Is there a gap in a qubit chain with the moves 0101 ↔ 0110 and 1011 ↔ 1110?

Each site of an infinite chain has the states |0⟩, |1⟩, and H = Σhᵢ, where hᵢ acts on 4 consecutive sites as P₁ + P₂ + P₃, with orthogonal projectors on
P₁: 3|0101⟩ − 2|0110⟩
P₂: |1011⟩ − 2|1110⟩
P₃: |1000⟩
Bound Δ, the infimum of the positive spectrum over all finite defects and domain walls between zero-energy states.

All bounds are rounded outwards (lower ones down, upper ones up). The percentage width comes from the printed bounds.

The moves conserve the count N(1). Up to period 3, the repeating patterns on which no term acts are 0, 1 and 001.

Upper bounds. H maps a finite defect in such patterns only to other shapes and positions of it, and any positive level among these is at least Δ (z is the Bloch phase per step, tried at ±1). A search of hundreds of defects for low levels gave these examples:
- …111 0 111… only hops, in steps of 2. On it 5H = 5 − 2z − 2z⁻¹. At z = 1 this is 1/5.
- …000 1 100100…, …000 101 010010…, …000 10110 001001…, …000 11010 001001… and …000 11100 001001… form a closed class, which stays in place. On it 65H = [[20,−30,0,0,0], [−30,90,−30,0,0], [0,−30,143,−30,−26], [0,0,−30,85,0], [0,0,−26,0,117]]. Here the lowest level is at most 0.1217.
- …000 11 010010… belongs to a closed class of 14 shapes, which stays in place. Here the lowest level is at most 0.07197.
- …010010 10 111… reaches more than 1000 shapes. Keeping 3, 10, 40, 200, 1000 of them, always adding the narrowest neighbour (widths up to 3, 5, 10, 21, 46), and minimizing ⟨H²⟩/⟨H⟩, which ignores zero modes, gives Δ ≤ 0.293, 0.171, 0.0928, 0.0207, 0.0207.

On 5 sites, h₁+h₂ splits the strings on which it acts into connected classes:
00101 00110 (and 3 more with this spectrum): [[9,−6], [−6,4]]/13, eigenvalues 0, 1
01000 (and 3 more with this spectrum): 1
01011 01101 01110: [[58,−30,−26], [−30,20,0], [−26,0,52]]/65, characteristic polynomial x(65x² − 130x + 56), eigenvalues 0, (65 − 3√65)/65, (65 + 3√65)/65
10101 10110 11100: [[45,−30,0], [−30,33,−26], [0,−26,52]]/65, characteristic polynomial x(65x² − 130x + 61), eigenvalues 0, (65 − 2√65)/65, (65 + 2√65)/65

On 7 sites, h₁+h₂+h₃+h₄ has these lowest classes:
0010101 0010110 0011001 0011010 0011100: [[90,−30,−30,0,0], [−30,78,0,−30,−26], [−30,0,20,0,0], [0,−30,0,20,0], [0,−26,0,0,52]]/65, characteristic polynomial x(10985x⁴ − 43940x³ + 56108x² − 25272x + 2848), eigenvalues 0, 0.167, 0.645, 1.24, 1.95
0101010 0101100 0110010 0110100 0111000: [[90,−30,−30,0,0], [−30,78,0,−30,−26], [−30,0,20,0,0], [0,−30,0,20,0], [0,−26,0,0,117]]/65, characteristic polynomial (x − 1)(10985x⁴ − 43940x³ + 47320x² − 7696x + 144), eigenvalues 0.0215, 0.171, 1, 1.67, …
the 9 strings connected to 0101011: eigenvalues 0.0229, 0.179, 0.466, 0.652, …
1010101 1010110 1011001 1011010 1011100 1110001 1110010 1110100: [[90,−30,−30,0,0,0,0,0], [−30,78,0,−30,−26,0,0,0], [−30,0,33,0,0,−26,0,0], [0,−30,0,33,0,0,−26,0], [0,−26,0,0,65,0,0,−26], [0,0,−26,0,0,117,0,0], [0,0,0,−26,0,0,52,0], [0,0,0,0,−26,0,0,52]]/65, eigenvalues 0.0130, 0.224, 0.437, 0.851, …
1101010 1101100 1111000: [[45,−30,0], [−30,33,−26], [0,−26,117]]/65, characteristic polynomial (x − 1)(65x² − 130x + 9), eigenvalues (65 − 2√910)/65, 1, (65 + 2√910)/65

Lower bounds. Let εₘ be the least nonzero level of m consecutive terms with open ends. Terms more than 3 apart commute, so their products are ≥ 0, and ‖h‖ ≤ 1. Squaring the block and adding its translates, as Knabe did, then gives Δ ≥ (mεₘ − 3²)/(m − 3), which no length below makes positive. More flexibly, a semidefinite program makes Σᵢⱼhᵢhⱼ/(m − |i − j|) − γΣhᵢ/m + Y⊗1 − 1⊗Y ≥ 0 on the block, where Y acts on the excited states of m − 1 terms, within each class of strings that they connect. Over all translates Y cancels and only distant products are missing, so H² ≥ γH and Δ ≥ γ.
m | largest matrix | εₘ ≥ | in the class of | unknowns in Y | γ | seconds
4 | 9 | 0.0129 | 1010101 | 58 | fails (≈ −0.77) | 0.08
5 | 16 | 0.0129 | 11010101 | 222 | fails (≈ −0.41) | 0.2
6 | 28 | 0.0214 | 000101010 | 755 | fails (≈ −0.20) | 0.5
7 | 51 | 0.0212 | 0101011111 | 2506 | 0.0143 | 7
8 | 93 | 0.0209 | 01010111111 | 8359 | 0.0190 | 118
9 | 168 | 0.0208 | 010101111111 | – | not run | 0.4

What mattered at m = 7. Each version of that inequality is limited by a worst block state (uncertified), whose products at distance 0, 1, … add up to about the best γ, in units of its energy. With Y = 0 it has ≈0, ≈0, ≈0, 47, <1, 3, 50% of its energy on successive terms (averaged over degenerate states), whereas Y forces equal shares.
version | % of its energy in the leading parts of h | products by distance | γ
Y = 0 | P₁: 59, P₂: 41 | 1.000, −0.051, −0.070, −1.481, ≈0, ≈0, ≈0 | none
no products beyond distance 3 | P₁: 51, P₂: 42, P₃: 7 | 1.000, −0.084, −0.484, −0.567 | none
full | P₁: 60, P₂: 28, P₃: 12 | 1.0000, −0.1346, −0.5644, −0.3213, 0.0182, 0.0143, 0.0022 | 0.0143

So 0.0190 ≤ Δ ≤ 0.0207, a width of 8.2% of the upper bound.